Binary alloy on the pyrochlore lattice, with V₁, V₂, V₃′ and W

The infinite pyrochlore lattice has sites (0,0,0), (1,1,0), (1,0,1), (0,1,1), repeated with periods (2,2,0), (2,0,2) and (0,2,2), with metric R² = x² + y² + z². Each site has an occupation n = 0 or 1, and H = Σ V nᵢnⱼ + Σ W nᵢnⱼnₖ, counting each pair once, with couplings labelled by symmetry class. A solute atom has n = 1, and a host atom n = 0. W acts on every image of the straight row (0,0,0), (1,1,0), (2,2,0) (3 per site).

class | R² | example | pairs per site
1 | 2 | (0,0,0) to (1,1,0) | 3
2 | 6 | (0,0,0) to (2,−1,1) | 6
3′ | 8 | (0,0,0) to (2,2,0), a site at its midpoint | 3

Bound the least energy per site E₀ at each concentration θ from 0 to 1/3, for (V₁, V₂, V₃′, W) = (20, 6, 1, −4).

With spatial averages θ = ⟨n⟩, P = ⟨nᵢnⱼ⟩ and T = ⟨nᵢnⱼnₖ⟩, the energy per site is E = 3V₁P₁ + 6V₂P₂ + 3V₃′P₃′ + 3WT. An inequality that holds in every state of a small cluster can be averaged over all the cluster's symmetry images. That makes it a linear constraint on these moments in any configuration, periodic or not. Below, a, b, c, … are the values on a cluster's sites, in order, and brackets give the classes of their pairs. Coexisting domains of two structures attain the chord between their points (θ, E). Kanamori's method proves a chord to be E₀ by writing E minus the chord as a sum of nonnegative terms.

For (20, 6, 1, −4), E = 60P₁ + 36P₂ + 3P₃′ − 12T. A search of periodic cells suggests these structures, with moments (θ, P₁, P₂, P₃′, T):
I: the pure host; (0, 0, 0, 0, 0); E = 0
II: solute atoms only where x + y − z ≡ 2 mod 8 (8-site cell, space group R-3m); (1/8, 0, 0, 0, 0); E = 0
III: solute atoms only at (0,0,0), (3,3,0), (0,5,1), (0,3,3), (0,1,5), with periods (2,0,2), (2,6,−4), (−2,6,4) (36-site cell, space group P-1); (5/36, 0, 0, 1/108, 0); E = 1/36
IV: solute atoms only where 3y + z ≡ 1 mod 6 (12-site cell, space group C2/c); (1/6, 0, 0, 1/18, 0); E = 1/6
V: solute atoms only where x + y + z ≡ 0 mod 4 (4-site cell, space group R-3m); (1/4, 0, 0, 1/4, 0); E = 3/4
VI: solute atoms only at (0,0,0), (1,0,1), (1,2,3), with periods (2,0,2), (2,0,−2), (0,4,0) (8-site cell, space group P2/m); (3/8, 1/12, 1/12, 7/24, 1/12); E = 63/8

On the straight row a (0,0,0), b (1,1,0), c (2,2,0) [ab, bc in class 1; abc in T], ⟨ab(1−c) + bc(1−a)⟩ = 2P₁ − 2T, so L₁ = P₁ − T ≥ 0.
Chord I–II is exact, as E = 12L₁ + 48P₁ + 36P₂ + 3P₃′ ≥ 0.
On the 7-site cluster a (2,1,−1), b (1,2,−1), c (0,0,0), d (1,1,0), e (2,2,0), f (1,0,1), g (0,1,1) [ab, ad, ae, bd, be, cd, cf, cg, de, df, dg, fg in class 1; ac, af, bc, bg, ef, eg in 2; ag, bf, ce in 3′], the integer N = a+b+c+d+e+f+g has ⟨N⟩ = 7θ and ⟨N²⟩ = 7θ + 24P₁ + 12P₂ + 6P₃′, so (N−1)(N−2) ≥ 0 gives L₂ = 1 − 7θ + 12P₁ + 6P₂ + 3P₃′ ≥ 0.
Chord II–III is not proved: E − (2θ − 2/7) = 12L₁ + (2/7)L₂ + (312/7)P₁ + (240/7)P₂ + (15/7)P₃′ ≥ 0 falls 1/28 short.
Chord III–IV is not proved: E − (5θ − 5/7) = 12L₁ + (5/7)L₂ + (276/7)P₁ + (222/7)P₂ + (6/7)P₃′ ≥ 0 falls 1/21 short, at moments (1/7, 0, 0, 0, 0) for which no structure was found.
Chord IV–V is exact, as E − (7θ − 1) = 12L₁ + L₂ + 36P₁ + 30P₂ ≥ 0.
On the tetrahedron a (−1,−1,0), b (0,0,0), c (1,0,1), d (0,1,1) [ab, bc, bd, cd in 1; ac, ad in 2], N = a+b+c+d has ⟨N⟩ = 4θ and ⟨N²⟩ = 4θ + 8P₁ + 4P₂, so (N−1)(N−2) ≥ 0 gives L₃ = 1 − 4θ + 4P₁ + 2P₂ ≥ 0.
On a (2,1,−1), b (1,2,−1), c (0,0,0), d (1,1,0), e (2,2,0), f (1,0,1), g (0,1,1), add these lines, whose means follow the arrows:
  −2(a + b + c + e + f + g) − 3d → −15θ
  2(ad + bd + cd + de + df + dg) + ab + ae + be + cf + cg + fg → 18P₁
  ac + af + bc + bg + ef + eg → 6P₂
  ag + bf + ce → 3P₃′
  −(adg + bdf + cde) → −3T
Over 2⁷ states the least sum is −3, so L₄ = 1 − 5θ + 6P₁ + 2P₂ + P₃′ − T ≥ 0.
On a (2,1,−1), b (1,2,−1), c (0,0,0), d (1,1,0), e (2,2,0), f (1,0,1), g (0,1,1), k (3,2,1), l (2,0,2), add:
  −(b + c + k + l) − 2(a + e + f + g) − 4d → −16θ
  2(ad + de + df + dg) + ae + bd + be + cd + cf + ek + fg + fl → 16P₁
  2ef + ac + af + ak + bc + bg + dk + dl + eg + gl + kl → 12P₂
  −2(bek + cfl) → −4T
Over 2⁹ states the least sum is −4, so L₅ = 1 − 4θ + 4P₁ + 3P₂ − T ≥ 0.
Chord V–VI is exact, as E − (57θ − 27/2) = (3/2)L₃ + 3L₄ + 9L₅ ≥ 0.

The formation energies E − 87θ are −87/8 (II), −217/18 (III), −43/3 (IV), −21 (V) and −99/4 (VI). A linear program at fixed θ also bounds E₀, starting from the range that the one-site moment leaves each term alone (Fréchet's inequalities). The table gives its bound at the θ of II, III, IV and V as larger clusters are admitted, and the worst gap there, relative to the 21/4 by which V beats a random arrangement with the same θ, which has E = 6.

θ | 1/8 | 5/36 | 1/6 | 1/4 | gap
each term alone (Fréchet) | −3/2 | −5/3 | −2 | −3 | 71%
plus L on ≤ 3 sites | 0 | 0 | 0 | 0 | 14%
plus L on ≤ 4 sites | 0 | 0 | 0 | 0 | 14%
plus L on ≤ 7 sites | 0 | 0 | 1/6 | 3/4 | 0.53%
plus L on ≤ 9 sites | 0 | 0 | 1/6 | 3/4 | 0.53%

The searches whose results were kept took 1 s.